Lowest subband of a wire with a stepped section with 450 meV barriers

In this cross-section the outer rectangles reach to infinity. The inner columns are 4, 8 and 4 nm wide, and the inner rows, from the top, 4, 4 and 5 nm high.

  1    2    3    4    5
  6    7    8   [9]  10
 11  [12] [13] [14]  15
 16  [17]  18  [19]  20
 21   22   23   24   25

Brackets mark the well material, with V = 0 and effective mass m = 0.025. Elsewhere V = 450 meV and m = 0.067. Bound the lowest level E of −∇·c∇ + V in the plane, where c = (38.1/m) meV·nm². Where is the coarse lower bound's slack?

Bounds are rounded outwards (lower ones down, upper ones up). Gaps come from the printed bounds.

In meV and nm, c = 1524 in the well and 568.7 outside. Motion along any one column or row costs at least that line's one-dimensional lowest level ε.

line | well widths | ε ≥
column 1, 6, 11, 16, 21 | no well | 450
column 2, 7, 12, 17, 22 | 9 nm | 69.4
column 3, 8, 13, 18, 23 | 4 nm | 169.2
column 4, 9, 14, 19, 24 | 13 nm | 42.4
column 5, 10, 15, 20, 25 | no well | 450
row 1, 2, 3, 4, 5 | no well | 450
row 6, 7, 8, 9, 10 | 4 nm | 169.2
row 11, 12, 13, 14, 15 | 16 nm | 31.4
row 16, 17, 18, 19, 20 | 4 nm and 4 nm | 168.8
row 21, 22, 23, 24, 25 | no well | 450

With ε as the potential along the other axis, and the smaller c throughout, the adiabatic bound is E ≥ 133.8 by columns and 109.4 by rows. Hard walls around a 16×4 nm rectangle give E ≤ 1524×17π²/256 ≤ 998.9, too high to show binding.

Hersch's method gives each shared border its own number p, and adds p∫ψ² over that border to the energy on one side and −p∫ψ² on the other, which changes nothing in total. Each rectangle then separates into intervals with these Robin coefficients at their ends (c∂ψ/∂n + pψ = 0), and E is at least the lowest rectangle's level. The table gives each interval's two coefficients and its ground state, with rounded constants and coordinates measured within the rectangle, and adds up the exact levels, each rounded down.

rectangle | x ends: ground state | y ends: ground state | level ≥
1 | (open, −120): exp(0.211x) | (−390, open): exp(−0.686y) | 450 − 25.4 − 267.5 = 157.1
2 | (120, 200): cos(0.340x − 0.56) | (−450, open): exp(−0.791y) | 450 + 65.6 − 356.2 = 159.4
3 | (−200, −330): cosh(0.581x − 0.70) | (−240, open): exp(−0.422y) | 450 − 191.8 − 101.3 = 156.9
4 | (330, 300): cos(0.446x − 0.92) | (−480, open): exp(−0.844y) | 450 + 113.1 − 405.2 = 157.9
5 | (−300, open): exp(−0.528x) | (−270, open): exp(−0.475y) | 450 − 158.3 − 128.2 = 163.5
6 | (open, −310): exp(0.545x) | (−260, 390): sinh(0.452(4−y) + 0.79) | 450 − 169.0 − 116.3 = 164.7
7 | (310, 60): sin(0.333x + 0.55) | (−450, 450): exp(−0.791y) | 450 + 62.8 − 356.2 = 156.6
8 | (−60, −180): cosh(0.324x − 0.34) | (−360, 240): cosh(0.635(4−y) + 0.80) | 450 − 59.6 − 229.1 = 161.3
9 | (180, 430): cos(0.290x − 0.39) | (−150, 480): sin(0.134(4−y) + 0.40) | 127.9 + 27.2 = 155.1
10 | (−430, open): exp(−0.756x) | (−20, 270): sin(0.239(4−y) + 0.47) | 450 − 325.2 + 32.6 = 157.4
11 | (open, −430): exp(0.756x) | (10, 260): sin(0.274(4−y) + 0.54) | 450 − 325.2 + 42.6 = 167.4
12 | (430, −110): sin(0.158x + 0.51) | (130, 450): cos(0.278y − 0.30) | 38.0 + 117.9 = 155.9
13 | (110, −40): cos(0.0585x − 0.89) | (330, 360): cos(0.313y − 0.61) | 5.2 + 149.2 = 154.4
14 | (40, 410): cos(0.239x − 0.11) | (140, 150): cos(0.211y − 0.41) | 86.8 + 68.1 = 154.9
15 | (−410, open): exp(−0.721x) | (20, 20): cos(0.131y − 0.26) | 450 − 295.7 + 9.7 = 164.0
16 | (open, −420): exp(0.739x) | (280, −10): sin(0.215y + 0.41) | 450 − 310.3 + 26.3 = 166.0
17 | (420, 210): cos(0.296x − 0.75) | (480, −130): sin(0.117y + 0.36) | 133.7 + 20.8 = 154.5
18 | (−210, −230): cosh(0.420x − 1.4) | (160, −330): cosh(0.582y + 0.53) | 450 − 100.3 − 192.4 = 157.3
19 | (230, 420): cos(0.301x − 0.46) | (480, −140): sin(0.107y + 0.33) | 138.3 + 17.3 = 155.6
20 | (−420, open): exp(−0.739x) | (280, −20): sin(0.202y + 0.39) | 450 − 310.3 + 23.1 = 162.8
21 | (open, −290): exp(0.510x) | (open, −280): exp(0.492y) | 450 − 147.9 − 137.9 = 164.2
22 | (290, 370): cos(0.452x − 0.85) | (open, −480): exp(0.844y) | 450 + 116.2 − 405.2 = 161.0
23 | (−370, −370): cosh(0.657x − 2.6) | (open, −160): exp(0.281y) | 450 − 245.8 − 45.1 = 159.1
24 | (370, 290): cos(0.452x − 0.96) | (open, −480): exp(0.844y) | 450 + 116.2 − 405.2 = 161.0
25 | (−290, open): exp(−0.510x) | (open, −280): exp(0.492y) | 450 − 147.9 − 137.9 = 164.2

Hence E ≥ 154.4, set by rectangle 13. Subdividing tightens this. Each row below uses the optimal p on its grid for the lower bound, and Rayleigh–Ritz with piecewise biquadratic functions for the upper one. Those end in exponential tails.

parts per inner side | per open side | numbers p | lower | upper | gap/upper | time
1 | 1 | 40 | 155.8 | 164.3 | 5.2% | 8 ms
2 | 2 | 180 | 158.7 | 162.1 | 2.1% | 20 ms
4 | 4 | 760 | 160.52 | 161.42 | 0.56% | 80 ms
8 | 8 | 3120 | 161.07 | 161.31 | 0.15% | 0.3 s
16 | 17 | 13284 | 161.231 | 161.294 | 0.039% | 2.1 s

Against 161.294, the adiabatic 133.8 is 17% too low, Hersch's 154.4 is 4.3% too low, and the hard-wall value is 6.19 times as high.

With undivided rectangles, the best p makes all 25 levels equal, and their Lagrange multipliers act as probabilities. On the best trial state the 25 inequalities have a total slack of 161.294 − 155.8 ≈ 5.5. The shares, uncertified, are:

rectangle | multiplier | trial probability | slack
13 | 32.3% | 31.8% | 4.1%
14 | 18.3% | 19.0% | 1.9%
19 | 11.5% | 10.8% | 6.1%
9 | 9.8% | 8.8% | 6.8%
12 | 6.5% | 6.9% | 2.3%
18 | 5.3% | 6.2% | 41.4%
8 | 4.5% | 5.0% | 27.8%
17 | 5.0% | 4.6% | 3.8%
15 | 1.7% | 1.8% | 0.1%
20 | 1.2% | 1.1% | 0.1%
10 | 0.9% | 0.9% | 0.1%
7 | 0.6% | 0.7% | 1.1%
11 | 0.5% | 0.5% | 0.2%
4 | 0.6% | 0.5% | 0.5%
16 | 0.5% | 0.5% | <0.1%
3 | <0.1% | 0.1% | 0.8%
23 | <0.1% | 0.1% | 1.4%
the other eight together | 0.8% | 0.7% | 1.5%